Ground-state phase diagram of the lattice gas on the NbO net

The infinite NbO net consists of the integer points (x, y, z) with one or two odd coordinates, with metric R² = x² + y² + z². Each site has an occupation n = 0 or 1, and H = Σ V nᵢnⱼ + Σ W nᵢnⱼnₖ − Σ μ nᵢ, counting each pair once, with couplings labelled by symmetry class. W₁ acts on every image of the right triangle (1,0,0), (0,1,0), (1,1,0) (4 per site). W₂ acts on every image of the straight row (0,1,0), (1,1,0), (2,1,0) (2 per site).

class | R² | example | pairs per site
1 | 1 | (1,0,0) to (1,1,0) | 2

Bound the ground-state energy per site, E₀, for all real V₁, W₁, W₂ and μ.

With spatial averages θ = ⟨n⟩, P = ⟨nᵢnⱼ⟩ and T = ⟨nᵢnⱼnₖ⟩, the energy per site is E = −μθ + 2V₁P₁ + 4W₁T₁ + 2W₂T₂. An inequality that holds in every state of a small cluster can be averaged over all the cluster's symmetry images. That makes it a linear constraint on these moments in any configuration, periodic or not. Below, a, b, c, … are the values on a cluster's sites, in order, and brackets give the classes of their pairs.

On the pair a (1,0,0), b (1,1,0) [in class 1], L₁ = ⟨(1−a)(1−b)⟩ = 1 − 2θ + P₁ ≥ 0.
On the straight row a (0,1,0), b (1,1,0), c (2,1,0) [ab, bc in class 1; abc in T₂], ⟨ab(1−c) + bc(1−a)⟩ = 2P₁ − 2T₂, so L₂ = P₁ − T₂ ≥ 0.
On the sites of L₂, L₃ = ⟨b(1−a)(1−c)⟩ = θ − 2P₁ + T₂ ≥ 0.
On (1,0,0), (0,1,0), (1,1,0) [ac, bc in class 1; abc in T₁], L₄ = ⟨c(1−a)(1−b)⟩ = θ − 2P₁ + T₁ ≥ 0.
On a (1,0,0), b (0,1,0), c (1,1,0), d (2,1,0) [ac in class 1; abc, acd in T₁; bcd in T₂], L₅ = ⟨ac(1−b)(1−d) + bcd(1−a)⟩ = P₁ − 2T₁ + T₂ ≥ 0.
On the centred square a (1,0,0), b (0,1,0), c (1,1,0), d (2,1,0), e (1,2,0), add these lines, whose means follow the arrows:
  c → θ
  −(ac + bc + cd + ce) → −4P₁
  abc + acd + bce + cde → 4T₁
  ace + bcd → 2T₂
Over 2⁵ states the least sum is 0, so L₆ = θ − 4P₁ + 4T₁ + 2T₂ ≥ 0.
On the sites of L₆, add:
  3c → 3θ
  −2(ac + bc + cd + ce) → −8P₁
  abc + acd + bce + cde → 4T₁
  ace + bcd → 2T₂
Over 2⁵ states the least sum is 0, so L₇ = 3θ − 8P₁ + 4T₁ + 2T₂ ≥ 0.
On a (1,0,0), b (0,1,0), c (1,1,0), d (2,1,0), e (1,2,0), f (0,0,1), g (1,0,1), k (2,0,1), l (0,1,1), m (2,1,1), o (0,2,1), p (1,2,1), r (2,2,1), s (1,0,2), t (0,1,2), u (1,1,2), v (2,1,2), w (1,2,2), add:
  −4(a + b + c + d + e + f + g + k + l + m + o + p + r + s + t + u + v + w) → −72θ
  −3(ac + ag + bc + bl + cd + ce + dm + ep + fg + fl + gk + gs + km + lo + lt + mr + mv + op + pr + pw + su + tu + uv + uw) → −72P₁
  7(abc + acd + afg + agk + bce + bfl + blo + cde + dkm + dmr + eop + epr + fgs + flt + gks + kmv + lot + mrv + opw + prw + stu + suv + tuw + uvw) + 4(acg + bcl + cdm + cep + fgl + gkm + gsu + lop + ltu + mpr + muv + puw) → 216T₁
  6(ace + ags + bcd + blt + dmv + epw + fgk + flo + kmr + opr + suw + tuv) → 72T₂
Over 2¹⁸ states the least sum is −48, so L₈ = 2 − 3θ − 3P₁ + 9T₁ + 3T₂ ≥ 0.
On the sites of L₈, add:
  −6(a + b + d + e + f + k + o + r + s + t + v + w) − 8(c + g + l + m + p + u) → −120θ
  −2(ac + ag + bc + bl + cd + ce + dm + ep + fg + fl + gk + gs + km + lo + lt + mr + mv + op + pr + pw + su + tu + uv + uw) → −48P₁
  7(abc + acd + afg + agk + bce + bfl + blo + cde + dkm + dmr + eop + epr + fgs + flt + gks + kmv + lot + mrv + opw + prw + stu + suv + tuw + uvw) + 2(acg + bcl + cdm + cep + fgl + gkm + gsu + lop + ltu + mpr + muv + puw) → 192T₁
  8(ace + ags + bcd + blt + dmv + epw + fgk + flo + kmr + opr + suw + tuv) → 96T₂
Over 2¹⁸ states the least sum is −72, so L₉ = 3 − 5θ − 2P₁ + 8T₁ + 4T₂ ≥ 0.
On the sites of L₈, add:
  −4(a + b + c + d + e + f + g + k + l + m + o + p + r + s + t + u + v + w) → −72θ
  −3(ac + ag + bc + bl + cd + ce + dm + ep + fg + fl + gk + gs + km + lo + lt + mr + mv + op + pr + pw + su + tu + uv + uw) → −72P₁
  7(abc + acd + afg + agk + bce + bfl + blo + cde + dkm + dmr + eop + epr + fgs + flt + gks + kmv + lot + mrv + opw + prw + stu + suv + tuw + uvw) + 3(acg + bcl + cdm + cep + fgl + gkm + gsu + lop + ltu + mpr + muv + puw) → 204T₁
  7(ace + ags + bcd + blt + dmv + epw + fgk + flo + kmr + opr + suw + tuv) → 84T₂
Over 2¹⁸ states the least sum is −48, so L₁₀ = 4 − 6θ − 6P₁ + 17T₁ + 7T₂ ≥ 0.

These, with the obvious T₁ ≥ 0 and T₂ ≥ 0, enclose a polytope with 11 vertices. As E is linear, its least value at a vertex bounds E₀ from below.

vertex | k with Lₖ = 0 | θ | P₁ | T₁ | T₂ | E
I | 1, 2, 3, 4, 5 | 1 | 1 | 1 | 1 | 2V₁ + 4W₁ + 2W₂ − μ
II | 1, 2, 4, 6, 7, 8 | 2/3 | 1/3 | 0 | 1/3 | (2V₁ + 2W₂ − 2μ)/3
III | 2, 3, 4, 5, 6, 7 | 0 | 0 | 0 | 0 | 0
IV | 1, 2, 5 | 1/2 | 0 | 0 | 0 | −μ/2
V | 1, 3, 5, 6, 7 | 2/3 | 1/3 | 1/6 | 0 | (2V₁ + 2W₁ − 2μ)/3
VI | 1, 8, 9, 10 | 5/9 | 1/9 | 0 | 0 | (2V₁ − 5μ)/9
VII | 1, 6, 8, 9, 10 | 3/5 | 1/5 | 1/30 | 1/30 | (6V₁ + 2W₁ + W₂ − 9μ)/15
VIII | 6, 8, 10 | 8/15 | 2/15 | 0 | 0 | (4V₁ − 8μ)/15
IX | 1, 3, 4, 7 | 4/5 | 3/5 | 2/5 | 2/5 | (6V₁ + 8W₁ + 4W₂ − 4μ)/5
X | 1, 6, 9 | 3/5 | 1/5 | 1/20 | 0 | (2V₁ + W₁ − 3μ)/5
XI | 6, 9, 10 | 18/31 | 11/62 | 1/31 | 0 | (11V₁ + 4W₁ − 18μ)/31

Periodic structures realize these:
I: the full lattice.
II: vacancies only where x + y ≡ 0 mod 2 (3-site cell, space group I4/mmm).
III: the empty lattice.
IV: particles only where x + y + z ≡ 0 mod 2 (6-site cell, space group Pm-3m).
V: vacancies only where x + y + z ≡ 0 mod 3 (9-site cell, space group P-3m1).
VI: vacancies only where 3x + 3y + 2z ≡ 0, 1, 2 mod 6 (9-site cell, space group I4/mmm).
VII: vacancies only at (0,0,−1), (−1,0,0), (1,0,0), (0,1,0), (0,0,1), (2,1,1), with periods (0,2,0), (3,1,−1), (1,1,3) (15-site cell, space group C2/m).
VIII: vacancies only at (0,0,−1), (−1,0,0), (1,0,0), (0,1,0), (0,0,1), (2,0,1), (2,1,1), with periods (0,2,0), (3,1,−1), (1,1,3) (15-site cell, space group I4/m).

No structure was found for IX, X or XI, so the bounds do not meet everywhere. At μ = 1, V₁ = −1, W₁ = 1, W₂ = 1, for example, XI and VIII give −25/31 ≤ E₀ ≤ −4/5, a gap of 0.17% of the range of the realized vertices' energies, −4/5 to 3. A realized vertex is a ground state wherever no adjacent vertex (in brackets) is lower, for example:
VI: 4V₁ + 6W₂ ≥ μ (II), μ ≥ 4V₁ (IV), 8V₁ + 6W₁ + 3W₂ ≥ 2μ (VII), 2V₁ + μ ≥ 0 (VIII), 8V₁ + 9W₁ ≥ 2μ (X), 37V₁ + 36W₁ ≥ 7μ (XI).
VII: 4V₁ + 9W₂ ≥ 2W₁ + μ (II), 2μ ≥ 8V₁ + 6W₁ + 3W₂ (VI), μ ≥ 2V₁ + 2W₁ + W₂ (VIII), W₁ ≥ W₂ (X), 9μ ≥ 21V₁ + 2W₁ + 31W₂ (XI).
VIII: 3V₁ + 5W₂ ≥ μ (II), 2μ ≥ V₁ (III), 2V₁ + μ ≤ 0 (VI), 2V₁ + 2W₁ + W₂ ≥ μ (VII), 41V₁ + 60W₁ ≥ 22μ (XI).

The last table starts from the box in which each moment has its own range, and admits the Lₖ by cluster size. It counts the region's vertices and those that a structure realizes. The searches whose results were kept took 2 s.

inequalities | vertices | realized | relative volume
none | 16 | 2 | 340
up to 2 sites | 16 | 3 | 255
up to 3 sites | 8 | 4 | 7.87
up to 4 sites | 6 | 5 | 1.18
up to 5 sites | 7 | 5 | 1.0002
up to 18 sites | 11 | 8 | 1.0000